Barta's bound for the Heisenberg model on a 12-site fragment of the square lattice

For 12 spins 1/2, H = Σ Sᵢ·Sⱼ over 14 bonds: 1–2, 2–4, 3–4, 3–8, 4–5, 4–9, 5–10, 6–7, 7–8, 8–9, 8–11, 9–10, 9–12, 11–12. Bound the lowest energy E with total Sᶻ = 0, and the step from E to the lowest energy with Sᶻ = 1.

Bounds are rounded outwards (lower ones down, upper ones up) unless marked “about”. Errors and the step's range come from the printed bounds.

Rotating the sublattice {1,4,6,8,10,12} by π about z (Marshall) makes every exchange element −1/2, so E ≥ min Hψ/ψ for any ψ > 0 on the 924 configurations with 6 spins down. By Lieb–Mattis the ground state has spin (6 − 6)/2 = 0, so E is its energy. If a counts antiparallel bonds, ψ = 1 has Hψ/ψ = 3.5 − a. As a is at most 14 and averages 14×2×6×6/(12×11) = 84/11, −10.5 ≤ E ≤ −4.136.

Take ψ = tᵃ with t = 1.3. Exchanging an antiparallel bond's spins adds −½t^(the change in a) to the diagonal energy. The worst configuration at each a:
a | configurations | down spins of the worst | Hψ/ψ
14 | 2 | {2,3,5,7,9,11} | −3.5 − ½(2t⁻¹ + 2t⁻² + 8t⁻⁴ + 2t⁻⁶) ≥ −6.469
13 | 4 | {2,3,5,6,9,11} | −3 − ½(t + t⁻¹ + 4t⁻² + 6t⁻⁴ + t⁻⁶) ≥ −6.373
12 | 6 | {1,4,6,8,10,11} | −2.5 − ½(t² + 2t⁻¹ + 5t⁻² + 4t⁻⁴) ≥ −6.294
11 | 36 | {1,4,5,7,9,11} | −2 − ½(t² + 2 + 2t⁻¹ + 6t⁻²) ≥ −6.390
10 | 78 | {1,4,5,6,9,11} | −1.5 − ½(t² + t + 4 + t⁻¹ + 3t⁻²) ≥ −6.268
9 | 156 | {2,3,6,8,10,11} | −1 − ½(3t² + 4 + 2t⁻¹) ≥ −6.305
8 | 174 | {2,3,4,5,7,11} | −0.5 − ½(t⁶ + t² + t + 2 + t⁻¹ + 2t⁻²) ≥ −6.385
7 | 240 | {2…6,11} | −½(t⁶ + 2t² + 2t + 2) ≥ −6.404
6 | 140 | {2,3,4,7,8,9} | 0.5 − ½(2t⁴ + 2t² + 2t) ≥ −5.347
5 | 64 | {2…7} | 1 − ½(t⁶ + 3t² + t) ≥ −4.599
4 | 20 | {1…6} | 1.5 − ½(t⁶ + t⁴ + t² + t) ≥ −3.837
3 | 4 | {1…5,10} | 2 − ½(2t⁴ + t²) ≥ −1.702
So E ≥ −6.469. Raising t worsens the row a = 7, and lowering it a = 14. Numerically, those values of a hold 2.7% and 14% of the true state's weight.

For comparison, H is the sum of the stars of 1, 2 and 4 bonds around {1,4,6,8,10,12}, with the minima −(1 + 2)/4, −(2 + 2)/4 and −(4 + 2)/4, so E ≥ −2×0.75 − 2×1 − 2×1.5 = −6.5.

The eigenvector certifies −5.91111 ≤ E ≤ −5.91110. Barta's and Rayleigh's bounds, each optimized, with parameters counted after symmetry and errors relative to that upper end:
  tᵃ (1 parameter): −6.449 (9.1%) and −5.439 (8.0%)
  a factor per bond (7 parameters): −6.284 (6.3%) and −5.832 (1.3%)
  + pairs at distance 2 (18 parameters): −6.103 (3.2%) and −5.886 (0.42%)
  + all pairs (29 parameters, 0.1 s): −6.017 (1.8%) and −5.9069 (0.071%)
Rayleigh's best t is about 1.499, and at its unrounded value Barta's bound is about −10.4.

With 5 spins down, such functions give [−5.58, −5.343]. So by them alone the singlet–triplet gap lies between −5.58 + 5.9069 = 0.3269 and −5.343 + 6.017 = 0.674. That sector's eigenvector certifies [−5.36393, −5.36392], and the two eigenvectors narrow the difference to [0.54717, 0.54719].